The order of the low levels of HeH₄⁴⁺ (centred tetrahedron, R = 3 bohr)

Two electrons move in the continuum around fixed nuclei: H(1), H(2), H(3) and H(4) form a regular tetrahedron, at a distance R from He at its centre, where R = 3. In atomic units Ĥ = h₁ + h₂ + 1/r₁₂, with h = −∇²/2 − 2/r_He − 1/r_H(1) − 1/r_H(2) − 1/r_H(3) − 1/r_H(4). Energies omit the nuclear repulsion, 4·2/3 + 6·1/4.899 ≈ 3.891. The point group is Td, with He at (0, 0, 0) and H(1) at (1.73, 1.73, 1.73) and the others placed by symmetry. Levels are numbered 1¹A₁, 2¹A₁, … in each sector. How much of their order can be proved?

Bounds are rounded outwards (lower ones down, upper ones up). Gaps come from the printed numbers.

The states of h below −0.92 are counted by the eigenvalues above 1 of its Birman–Schwinger kernel. Expanding that in 1925 Sturmians, with a bound on the rest, shows that eigenvalue number 22 is at most 0.966, so there are only 21: 4×a₁ + 4×t₂ + e + t₁. Gaussian orbitals |i⟩ approximate those, and t₂ + 2×a₁ more allow for correlation. Bounds on their residuals prove h ≥ Σ eᵢ|i⟩⟨i| − 0.92(1 − P), where P projects on all 26. These are the main ones used below, with their radius about the centre of charge, their mean inverse distance from each kind of centre (which shows where they sit) and their e:

orbital | √⟨r²⟩ | ⟨1/r_He⟩ | ⟨1/r_H(1)⟩ | e
1a₁ | 0.868 | 2.00 | 0.33 | −3.335
1t₂ | 2.57 | 0.49 | 0.39 | −1.882
2a₁ | 2.79 | 0.54 | 0.40 | −1.862
2t₂ | 2.86 | 0.47 | 0.37 | −1.484

Without repulsion a configuration has its bare energy, the sum of its e. A state with an electron outside P is only known to lie above −3.335 − 0.92 = −4.255, a ceiling on every bound from these orbitals. Bazley's projection restores part of the repulsion: by Cauchy–Schwarz, 1/r₁₂ is at least the operator that is (Q r₁₂ Q)⁻¹ on a set Q of configurations and 0 elsewhere, so that replacement lowers every level. Here Q holds all 676 products, and the true Ĥ in the same space gives upper bounds (20 s). Each gap is relative to the level's distance below the one-electron ion at −3.334.

level | leading configuration (uncertified) | its bare energy | lower | upper | gap
1¹A₁ | (1a₁)² 91% | −3.335 − 3.335 = −6.670 | −5.664 | −5.560 | 4.7%
1³A₁ | 1a₁ 2a₁ 97% | −3.335 − 1.862 = −5.197 | −4.818 | −4.809 | 0.61%
1³T₂ | 1a₁ 1t₂ 94% | −3.335 − 1.882 = −5.217 | −4.816 | −4.803 | 0.88%
1¹T₂ | 1a₁ 1t₂ 90% | −3.335 − 1.882 = −5.217 | −4.799 | −4.780 | 1.3%
2¹A₁ | 1a₁ 2a₁ 85% | −3.335 − 1.862 = −5.197 | −4.757 | −4.725 | 2.3%
2³T₂ | 1a₁ 2t₂ 92% | −3.335 − 1.484 = −4.819 | −4.428 | −4.396 | 3.0%
2¹T₂ | 1a₁ 2t₂ 82% | −3.335 − 1.484 = −4.819 | −4.407 | −4.364 | 4.2%

The same calculation puts every other level at −4.286 or above, so exactly 2·1 + 3·3 + 2·9 = 29 states lie lower, counting each level's spin and spatial degeneracy. The proved order is 1¹A₁ < {1³A₁, 1³T₂} < 1¹T₂ < 2¹A₁ < {2³T₂, 2¹T₂}, with overlapping enclosures in braces.

Separate Temple–Lehmann bounds with correlated Gaussians narrow 1¹A₁ to [−5.574397, −5.574322], 1³A₁ to [−4.811157, −4.810825], 1³T₂ to [−4.805942, −4.805800] and 2¹A₁ to [−4.73210, −4.73178]. That sharpens the order to 1¹A₁ < 1³A₁ < 1³T₂ < 1¹T₂ < 2¹A₁ < {2³T₂, 2¹T₂}.

Where one configuration makes up at least half of both a triplet and a singlet of the same symmetry, the best of these enclosures test Hund's rule. The means are those of the pure configuration in each spin:

configuration | levels | ⟨r₁₂⟩ | ⟨1/r₁₂⟩ | singlet − triplet | lower level
1a₁ 2a₁ | 1³A₁, 2¹A₁ | 2.78, 2.73 | 0.406, 0.505 | [0.078725, 0.079377] | triplet
1a₁ 1t₂ | 1³T₂, 1¹T₂ | 2.60, 2.48 | 0.448, 0.507 | [0.006800, 0.025942] | triplet
1a₁ 2t₂ | 2³T₂, 2¹T₂ | 2.81, 2.74 | 0.426, 0.478 | [−0.011, 0.064] | undecided